Free energy of the spin-½ XYZ model on the hyperhoneycomb lattice at T = 8

The infinite hyperhoneycomb lattice has sites A, B, C and D in each cell (x,y,z). The bonds are A–B, A–B(0,−1,0), A–D(0,0,−1), B–C, C–D, C–D(−1,0,0) and their translates, where a bare letter means cell 0. Each site has Pauli matrices X, Y, Z, and H is the sum of −XᵢXⱼ − 2 YᵢYⱼ − 3 ZᵢZⱼ over bonds. Bound f = −T ln tr e^(−H/T) per site.

Bounds are rounded outwards (lower ones down, upper ones up). Gaps and their scale Δ come from the printed numbers, and Δ is rounded up.

Cover the lattice with copies of a tile of N sites. The product of their Gibbs states gives Nf ≤ −T ln tr e^(−H_tile/T) + ⟨cut bonds⟩ (Gibbs–Bogoliubov). For a lower bound, put bonds related by H's symmetries in one class, and divide each coupling in the tile by the share of its class that the tiles keep. H is then the mean of that tiling's symmetric images, and as f is concave in H, Nf is at least the scaled tile's free energy.

The tile 1 = A, 2 = B, 3 = C, 4 = D has these levels.
even number of ↓: the characteristic polynomial has the factor E³ − 140E − 432, and the levels are −9.792, −3 − √37, 3 − 3√5, −3.356, 0, −3 + √37, 3 + 3√5, 13.148
odd number of ↓: −2 − 2√5, 1 − √29, 2 − 4√2, −1 − √5, −1 + √5, −2 + 2√5, 1 + √29, 2 + 4√2
With them unrounded, the trace is e^(1.22) + e^(1.14) + e^(0.81) + e^(0.55) + e^(0.46) + … ≈ 21.2734, and the cut bonds average zero, so f ≤ −6.1149. Scaling 1–2, 2–3, 3–4 by 2 makes the trace e^(2.45) + e^(2.27) + e^(1.62) + e^(1.10) + e^(0.93) + … ≈ 42.08, so f ≥ −7.4792.

These are the bounds from the most compact tiles found, with times that leave out that search.
N | bonds kept | f ≥ | f ≤ | time
4 | 3 of 6 | −7.4792 | −6.1149 | 0.02 s
8 | 7 of 12 | −7.2651 | −6.2049 | 0.03 s

Now order the sites by z, then y, then x, then letter. Give each a shield, a few earlier sites, and let h be its bonds to earlier sites. By strong subadditivity, f is at least the mean over sites of ⟨h⟩ − T[S(site and shield) − S(shield)]. Each term alone is at least −T ln λmax(R), where R is e^(−h/T) traced over the site.
A has the earlier neighbours B(0,−1,0), D(0,0,−1), and R has eigenvalues 2.000, 2.270, 2.605, 2.806. Its shield then grows by D(−1,0,0), D(0,1,−1).
B has the earlier neighbour A, and R = 2.203. Its shield then grows by D(−1,0,0), D(0,1,−1), D(0,2,−1).
C has the earlier neighbours B, D(−1,0,0), and R has eigenvalues 2.000, 2.270, 2.605, 2.806. Its shield then grows by D(0,−1,0), D(1,1,−1).
D has the earlier neighbour C, and R = 2.203. Its shield then grows by D(0,−1,0), D(1,1,−1), B(1,−1,0).
So −2 ln(2.806 × 2.203 × 2.806 × 2.203) gives f ≥ −7.29. The Markov entropy decomposition instead minimizes that mean over density matrices that agree wherever their images under H's symmetries overlap, with shields grown to k sites. Its gap to the best tiling's f ≤ −6.2049 is given relative to Δ = 1.16, the most that the best lower bound lets f lie below −T ln 2.
k | unknown averages | f ≥ | gap/Δ | time
1 | 9 | −6.9911 | 68% | 0.1 s
2 | 18 | −6.8176 | 53% | 0.09 s
3 | 120 | −6.7280 | 45% | 0.2 s
4 | 468 | −6.6977 | 42% | 0.9 s

These are some uncertified averages in the density matrices that attain those bounds, with a dash where none of them holds the sites.
average | k = 1 | k = 2 | k = 4
⟨XX⟩ on A, B | 0.017 | 0.025 | 0.035
⟨YY⟩ on A, B | 0.200 | 0.184 | 0.194
⟨ZZ⟩ on A, B | 0.445 | 0.412 | 0.339
⟨XX⟩ on A, D(0,0,−1) | 0.013 | 0.026 | 0.034
⟨YY⟩ on A, D(0,0,−1) | 0.201 | 0.199 | 0.192
⟨ZZ⟩ on A, D(0,0,−1) | 0.454 | 0.417 | 0.335
⟨ZZ⟩ on B(0,−1,0), D(0,0,−1) | 0.789 | 0.410 | 0.141
⟨ZZ⟩ on A, D(−1,0,0) | – | 0.816 | 0.088
⟨ZZ⟩ on D, D(0,−1,0) | – | 0 | 0.063

With translations as the only lattice symmetry, k = 3 gives −6.7556. For comparison, the high-temperature series −T ln 2 − (21/2)T⁻¹ + 9T⁻² + (245/4)T⁻³ is no bound. It is set beside the bounds on f here.
T | k = 3 ≥ | tiles ≤ | series
32 | −22.501 | −22.366 | −22.498
16 | −11.712 | −11.448 | −11.696
8 | −6.728 | −6.204 | −6.597
4 | −4.925 | −3.883 | −3.878
2 | −4.637 | −3.035 | 3.270